A lower bound worked in full for GeH, (3e, 4o)

The bond length is set to 1.60 Å. H is the Coulomb Hamiltonian of 3 electrons in the 4 natural orbitals of a ²B₂ CASSCF/cc-pVTZ solution, with 15 inner orbitals (8 a₁, 1 a₂, 3 b₁, 3 b₂) kept full.

Orbitals (C2v labels; main atomic weights; outer means beyond the valence shells):
1 (a₁): σ; H 1s 54%, Ge 4p 42%
2 (b₂): Ge 4pπ
3 (a₁): σ*; Ge 4p 44%, H 1s 43%
4 (b₁): outer H pπ

With E_pq = Σ_σ a†_pσ a_qσ, and leaving out the constant energy of the nuclei and inner orbitals, H = Σ h_pq E_pq + ½ Σ (pq|rs)(E_pq E_rs − δ_qr E_ps). The integrals below, rounded to whole millihartrees (mEh), define this finite model, whose lower bounds say nothing about the continuum. Those not related to them by permutation symmetry are zero.
h₁₁ = −1294, h₂₂ = −847, h₃₃ = −700, h₄₄ = −609, h₁₃ = −85
(11|11) = 530, (22|22) = 341, (33|33) = 523, (44|44) = 533, (11|22) = 291, (11|33) = 508, (11|44) = 502, (22|33) = 299, (22|44) = 286, (33|44) = 463
(12|12) = 13, (13|13) = 135, (14|14) = 96, (23|23) = 16, (24|24) = 6, (34|34) = 29
(11|13) = 112, (12|23) = −13, (13|22) = −32, (13|33) = 122, (13|44) = 79, (14|34) = 4

Enclose its lowest doublet energy E by a trial state and a certificate short enough to check.

Energy bounds are rounded outwards (lower ones down, upper ones up), and floors on eigenvalues and the certificate's constant are rounded down. Gaps come from the printed energies.

The determinant Φ with occupations |2100⟩ has E₀ = 2h₁₁ + h₂₂ + (11|11) + 2(11|22) − (12|12) = −2336. These orthogonal functions have its spin:
E₃₁²Φ/2, with coupling to Φ (13|13) = 135, lies −2h₁₁ + 2h₃₃ − (11|11) + (33|33) − 2(11|22) + 2(22|33) + (12|12) − (23|23) = 1194 above it
E₄₁²Φ/2, with coupling to Φ (14|14) = 96, lies −2h₁₁ + 2h₄₄ − (11|11) + (44|44) − 2(11|22) + 2(22|44) + (12|12) − (24|24) = 1370 above it
E₂₁E₃₂Φ, with squared norm 2 and coupling to Φ −h₁₃ − (11|13) + 2(12|23) − (13|22) = −21
On Φ and these, H − E₀ has the lower triangle [0; 135, 1194; 96, 29, 1370; −21, 8, −4, 1061]. The coefficients 1, −0.11, −0.07, 0.02 give E ≤ −2336 − 21.9726/1.0178 ≤ −2357.58. Full CI, which is numerically exact, gives E ≤ −2357.809, so the correlation energy E₀ − E is 21.809 mEh.

On 3 electrons, H is a sum over pairs of K = (h + h′)/2 + v, where h and h′ act on the pair's two electrons and v is their repulsion. A doublet has on average 1.5 singlet and 1.5 triplet pairs. Each costs at least K's lowest eigenvalue for its spin (the D condition). The normalized pair 11 has 2×(−1294)/2 + 530 = −764.0, and 12 has (−1294 − 847)/2 + 291 ± 13. Here are K's blocks, as rounded lower triangles, each with a floor on its eigenvalues that was proved by exact elimination.
Singlet 11, 13, 22, 33, 44: [−764.0; 98.3, −354.0; 13.0, −18.4, −506.0; 135.0, 112.4, 16.0, −177.0; 96.0, 5.7, 6.0, 29.0, −76.0] ≥ −816.5
Singlet 12, 23: [−766.5; −87.5, −458.5] ≥ −789.7
Singlet 14, 34: [−353.5; 40.5, −162.5] ≥ −361.8
Singlet 24: −436.0
Triplet 12, 23: [−792.5; 61.5, −490.5] ≥ −804.6
Triplet 13: −624.0
Triplet 14, 34: [−545.5; 32.5, −220.5] ≥ −548.8
Triplet 24: −448.0
So E ≥ −1.5×816.5 − 1.5×804.6 ≥ −2431.7, a gap of 339% of the correlation energy.

Holes give the Q condition. The full shell has the Fock elements F₁₁ = −1294 + 530 + 2×291 − 13 + 2×508 − 135 + 2×502 − 96 = 1594, F₂₂ = −847 + 341 + 2×291 − 13 + 2×299 − 16 + 2×286 − 6 = 1211, F₃₃ = −700 + 523 + 2×508 − 135 + 2×299 − 16 + 2×463 − 29 = 2183, F₄₄ = −609 + 533 + 2×502 − 96 + 2×286 − 6 + 2×463 − 29 = 2295 and F₁₃ = 252, and the energy tr(h + F) = 3833. Its 5 holes have −F for h and the same repulsion, and form 4 singlet and 6 triplet pairs.
Singlet 11, 13, 22, 33, 44: [−267.0; 69.3, −301.3; 13.0, −18.4, −264.5; 135.0, 83.4, 16.0, −568.5; 96.0, 5.7, 6.0, 29.0, −614.5] ≥ −640.7
Singlet 12, 23: [−397.3; −108.0, −533.5] ≥ −593.1
Singlet 14, 34: [−374.3; 20.0, −627.5] ≥ −629.1
Singlet 24: −584.5
Triplet 12, 23: [−423.3; 82.0, −565.5] ≥ −603.0
Triplet 13: at least −571.3
Triplet 14, 34: [−566.3; 12.0, −685.5] ≥ −686.7
Triplet 24: −596.5
So E ≥ 3833 − 4×640.7 − 6×686.7 = −2850.0, a gap of 2257%.

Subtracting squares first does better. Let γ_pq = ⟨E_pq⟩ and Γ_pq,rs = Σ_στ ⟨a†_pσ a†_qτ a_sτ a_rσ⟩ = Γ_qp,sr = Γ_rs,pq in a real state, so that ⟨H⟩ = Σ h_pq γ_pq + ½ Σ (pr|qs) Γ_pq,rs. ‖B‖² is ⟨B†B⟩ summed over any spin components, P†_pq = a†_p↑a†_q↓ + a†_q↑a†_p↓ (one term if p = q), and σ_pq = a†_p σ a_q with Pauli's matrices.
s₁ = ‖σ₁₃ − 0.37σ₁₁ − 0.11σ₃₁ + 0.05σ₂₂‖² = 0.447γ₁₁ + 0.0075γ₂₂ + 3γ₃₃ − 2.22γ₁₃ − 0.4107Γ₁₁,₁₁ + 0.037Γ₁₂,₁₂ + 0.074Γ₁₂,₂₁ − 2.0242Γ₁₃,₁₃ − 1.0121Γ₁₃,₃₁ − 0.0075Γ₂₂,₂₂ + 1.9758Γ₁₁,₁₃ + 0.66Γ₁₁,₃₃ − 0.178Γ₁₂,₂₃ − 0.089Γ₁₂,₃₂
s₂ = ‖P†₁₁ + 0.11P†₃₃ + 0.07P†₄₄ + 0.04P†₂₂‖² = 1.0186 − γ₁₁ − 0.0016γ₂₂ − 0.0121γ₃₃ − 0.0049γ₄₄ + 0.5Γ₁₁,₁₁ + 0.0008Γ₂₂,₂₂ + 0.00605Γ₃₃,₃₃ + 0.00245Γ₄₄,₄₄ + 0.04Γ₁₁,₂₂ + 0.11Γ₁₁,₃₃ + 0.07Γ₁₁,₄₄ + 0.0044Γ₂₂,₃₃ + 0.0028Γ₂₂,₄₄ + 0.0077Γ₃₃,₄₄
s₃ = ‖σ₁₄ − 0.2σ₃₄ − 0.08σ₄₃ − 0.07σ₄₁‖² = 0.0147γ₁₁ + 0.0192γ₃₃ + 3.12γ₄₄ + 0.0336γ₁₃ − 2.0098Γ₁₄,₁₄ − 1.0049Γ₁₄,₄₁ − 0.0928Γ₃₄,₃₄ − 0.0464Γ₃₄,₄₃ + 0.42Γ₁₁,₄₄ + 0.396Γ₁₃,₄₄ + 0.7776Γ₁₄,₃₄ + 0.3888Γ₁₄,₄₃ − 0.096Γ₃₃,₄₄
s₄ = ‖σ₁₁ + 0.36σ₁₃ − 0.04σ₃₁ + 0.02σ₂₂‖² = 3.0048γ₁₁ + 0.0012γ₂₂ + 0.3888γ₃₃ + 2.16γ₁₃ − 3Γ₁₁,₁₁ − 0.04Γ₁₂,₁₂ − 0.08Γ₁₂,₂₁ − 0.2624Γ₁₃,₁₃ − 0.1312Γ₁₃,₃₁ − 0.0012Γ₂₂,₂₂ − 1.92Γ₁₁,₁₃ + 0.0864Γ₁₁,₃₃ − 0.0256Γ₁₂,₂₃ − 0.0128Γ₁₂,₃₂

In ⟨H⟩ − 134.3s₁ − 282.7s₂ − 146.8s₃ − 10.7s₄, these coefficients change:
constant: −1.0186×282.7 ≥ −287.96
γ₁₁: −1294 − 0.447×134.3 + 282.7 − 0.0147×146.8 − 3.0048×10.7 ≈ −1105.64
γ₂₂: −847 − 0.0075×134.3 + 0.0016×282.7 − 0.0012×10.7 ≈ −847.57
γ₃₃: −700 − 3×134.3 + 0.0121×282.7 − 0.0192×146.8 − 0.3888×10.7 ≈ −1106.46
γ₄₄: −609 + 0.0049×282.7 − 3.12×146.8 ≈ −1065.63
γ₁₃: −170 + 2.22×134.3 − 0.0336×146.8 − 2.16×10.7 ≈ 100.1
Γ₁₁,₁₁: 265 + 0.4107×134.3 − 0.5×282.7 + 3×10.7 ≈ 210.91
Γ₁₂,₁₂: 291 − 0.037×134.3 + 0.04×10.7 ≈ 286.46
Γ₁₂,₂₁: 13 − 0.074×134.3 + 0.08×10.7 ≈ 3.92
Γ₁₃,₁₃: 508 + 2.0242×134.3 + 0.2624×10.7 ≈ 782.66
Γ₁₃,₃₁: 135 + 1.0121×134.3 + 0.1312×10.7 ≈ 272.33
Γ₁₄,₁₄: 502 + 2.0098×146.8 ≈ 797.04
Γ₁₄,₄₁: 96 + 1.0049×146.8 ≈ 243.52
Γ₂₂,₂₂: 170.5 + 0.0075×134.3 − 0.0008×282.7 + 0.0012×10.7 ≈ 171.29
Γ₃₃,₃₃: 261.5 − 0.00605×282.7 ≈ 259.79
Γ₃₄,₃₄: 463 + 0.0928×146.8 ≈ 476.62
Γ₃₄,₄₃: 29 + 0.0464×146.8 ≈ 35.81
Γ₄₄,₄₄: 266.5 − 0.00245×282.7 ≈ 265.81
Γ₁₁,₁₃: 224 − 1.9758×134.3 + 1.92×10.7 ≈ −20.81
Γ₁₁,₂₂: 13 − 0.04×282.7 ≈ 1.69
Γ₁₁,₃₃: 135 − 0.66×134.3 − 0.11×282.7 − 0.0864×10.7 ≈ 14.34
Γ₁₁,₄₄: 96 − 0.07×282.7 − 0.42×146.8 ≈ 14.56
Γ₁₂,₂₃: −26 + 0.178×134.3 + 0.0256×10.7 ≈ −1.82
Γ₁₂,₃₂: −64 + 0.089×134.3 + 0.0128×10.7 ≈ −51.91
Γ₁₃,₄₄: 8 − 0.396×146.8 ≈ −50.13
Γ₁₄,₃₄: 158 − 0.7776×146.8 ≈ 43.85
Γ₁₄,₄₃: 8 − 0.3888×146.8 ≈ −49.08
Γ₂₂,₃₃: 16 − 0.0044×282.7 ≈ 14.76
Γ₂₂,₄₄: 6 − 0.0028×282.7 ≈ 5.21
Γ₃₃,₄₄: 29 − 0.0077×282.7 + 0.096×146.8 ≈ 40.92
Sharing each, unrounded, among its equal moments gives new integrals, and a new K.
Singlet 11, 13, 22, 33, 44: [−683.83; 20.68, −51.06; 1.69, −18.38, −504.98; 14.34, 207.93, 14.76, −586.88; 14.56, −35.45, 5.21, 40.92, −534.02] ≥ −686.49
Singlet 12, 23: [−686.23; −1.84, −662.01] ≥ −686.37
Singlet 14, 34: [−45.08; 22.41, −573.61] ≥ −574.56
Singlet 24: at least −664.60
Triplet 12, 23: [−694.06; 0.02, −694.01] ≥ −694.08
Triplet 13: at least −595.73
Triplet 14, 34: [−532.12; 71.49, −645.23] ≥ −679.84
Triplet 24: at least −676.60
So E ≥ −287.96 − 1.5×686.49 − 1.5×694.08 ≥ −2358.82, a gap of 4.6%, and with the short trial state −2358.82 ≤ E ≤ −2357.58.

What each square buys, with the weights optimized afresh each time:
square | E ≥ with those up to it | E ≥ with all but it
s₁ | −2398.4 | −2419.4
s₂ | −2366.5 | −2398.4
s₃ | −2361.9 | −2362.4
s₄ | −2358.8 | −2361.9

A semidefinite program over all squares of aa, a†a† and a†a (DQG) certifies −2358.159 (a gap of 1.6%, in 0.03 s). Adding T1 and T2′, the sums of two squares of cubic operators whose three-electron terms cancel, gives −2357.810 (exact but for rounding).